Electron capture from Li²⁺ (n = 2) into Cl¹⁶⁺ (n = 9)

An electron in ℝ³ has H = −½Δ − 17/r_A − 3/r_B in atomic units, with A and B fixed R apart. In ξ = (r_A+r_B)/R and η = (r_B−r_A)/R, the level 10mσ of ClLi¹⁹⁺ has axial angular momentum m = 0, no node in ξ and 9 nodes in η, and 11nσ has one more in η (the names are those of the united atom). How close do their energies E come for 15 ≤ R ≤ 25?

Bounds are rounded outwards (lower ones down, upper ones up). Percentages and the tables' bounds on the gap come from the printed numbers.

A's n = 9 parabolic state with n₁ = 0, n₂ = 8 has E ≈ −289/162 − 3/R − 324/(17R²) − 127.8/R³, and B's n = 2 state with n₂ = 1 has E ≈ −9/8 − 17/R − 17/R² − 34/(3R³). To order 1/R these uncertified curves meet at 14/(427/648) = 21.2, and with all their terms at 20.7. Their combinations have 8 + 1 = 9 or 10 nodes in η.

With E = −2p²/R², 2r_Ar_B(H−E) is the sum of X = −∂(ξ²−1)∂ + p²(ξ²−1) − 20Rξ on ξ > 1 and Y = −∂(1−η²)∂ + p²(1−η²) − 14Rη on |η| < 1. Both levels use X's lowest eigenvalue α, with Y's tenth or eleventh β. Those never coincide, so 10mσ and 11nσ can't cross. As α + β grows with p and vanishes at a level, the level is above a trial energy exactly when α + β > 0 there. On Laguerre and Legendre series, X and Y are diagonal plus a sum of squares. Dropping the squares beyond a cut gives exact floors under α and β, and zeroing the coefficients beyond it gives ceilings.
At R = 20.4635 and p = 20.4635, 10mσ has α ≤ −378.585 and β ≤ 378.581, so α + β ≤ −0.004, and 11nσ has α ≥ −378.586 and β ≥ 378.589, so α + β ≥ 0.003. In Y, 418.8(1−η²) − 286.5η crests at η = −0.34 with the value 467.8, 89.2 above 10mσ's β ≈ 378.6, so the electron has to tunnel from B to A.

At 20.4635, cuts at N Laguerre and L Legendre terms give:
N | L | 10mσ | 11nσ | apart by at least | time
2 | 23 | [−3.38, −1.99] | [−3.16, −1.85] | overlap | 10 ms
2 | 26 | [−2.11, −1.99] | [−2.09, −1.96] | overlap | 10 ms
3 | 29 | [−2.0085, −1.9999] | [−2.0004, −1.9976] | overlap | 20 ms
3 | 32 | [−2.00039, −2.00002] | [−2.00027, −1.99992] | overlap | 20 ms
4 | 35 | [−2.000053, −2.000050] | [−1.999952, −1.999949] | 0.000098 | 20 ms
5 | 38 | [−2.000051, −2.000050] | [−1.999950, −1.999949] | 0.0001 | 20 ms

From 15 to 25 the two trade places. The last column has each one's probability (uncertified) of being on B's side of the crest in Y's potential.
R | 10mσ | 11nσ | gap ≤ | on B
15 | [−2.35, −2.34] | [−2.16, −2.15] | 0.20 | 0.99, 0.03
20.455 | [−2.00040, −2.00039] | [−2.00013, −2.00012] | 0.00028 | 0.96, 0.04
20.46 | [−2.00018, −2.00017] | [−2.00004, −2.00003] | 0.00015 | 0.86, 0.14
20.4635 | [−2.0000504, −2.0000503] | [−1.9999494, −1.9999493] | 0.000102 | 0.50, 0.50
20.467 | [−1.99997, −1.99996] | [−1.99983, −1.99982] | 0.00015 | 0.14, 0.86
20.47 | [−1.99991, −1.99990] | [−1.99970, −1.99969] | 0.00022 | 0.06, 0.94
25 | [−1.95, −1.94] | [−1.84, −1.83] | 0.12 | <0.01, >0.99

A table says nothing between its rows, but the product RE falls as R grows, by the virial theorem. So on a stretch [x, y] the gap is at least (y × 11nσ's floor at y − x × 10mσ's ceiling at x)/y. For instance,
on [23.7, 25], (23.7×1.95 − 25×1.84)/25 ≥ 0.00860;
on [22.78, 23.7], (22.78×1.968 − 23.7×1.875)/23.7 ≥ 0.0166;
on [22.12, 22.78], (22.12×1.976 − 22.78×1.907)/22.78 ≥ 0.0117;
on [20.46389, 20.46438], (20.46389×2.000038 − 20.46438×1.999921)/20.46438 ≥ 6.91×10⁻⁵;
on [20.46341, 20.46389], (20.46341×2.000053 − 20.46389×1.999938)/20.46389 ≥ 6.80×10⁻⁵;
on [20.46292, 20.46341], (20.46292×2.000068 − 20.46341×1.999953)/20.46341 ≥ 6.71×10⁻⁵;
on [16.4, 17.62], (16.4×2.233 − 17.62×2.059)/17.62 ≥ 0.0193;
on [15, 16.4], (15×2.34 − 16.4×2.1)/16.4 ≥ 0.0402.
56 stretches prove a gap of at least 6.00×10⁻⁵, 85 stretches (2.1 s) prove 9.30×10⁻⁵, and 134 stretches (2.9 s) prove 9.90×10⁻⁵. So the least gap is in [9.90×10⁻⁵, 0.000102], which fixes it to 3.0%; its top end is 0.0091% of Li²⁺'s n = 2 binding energy.

The slopes of the two series differ by 14/R² − 4.12/R³ − 349/R⁴ = 0.0309 at R = 20.5. With that, Landau–Zener theory (no bound) gives even odds of capture in one passage at the radial speed π(0.000102)²/(2 ln 2 × 0.0309) = 7.6×10⁻⁷.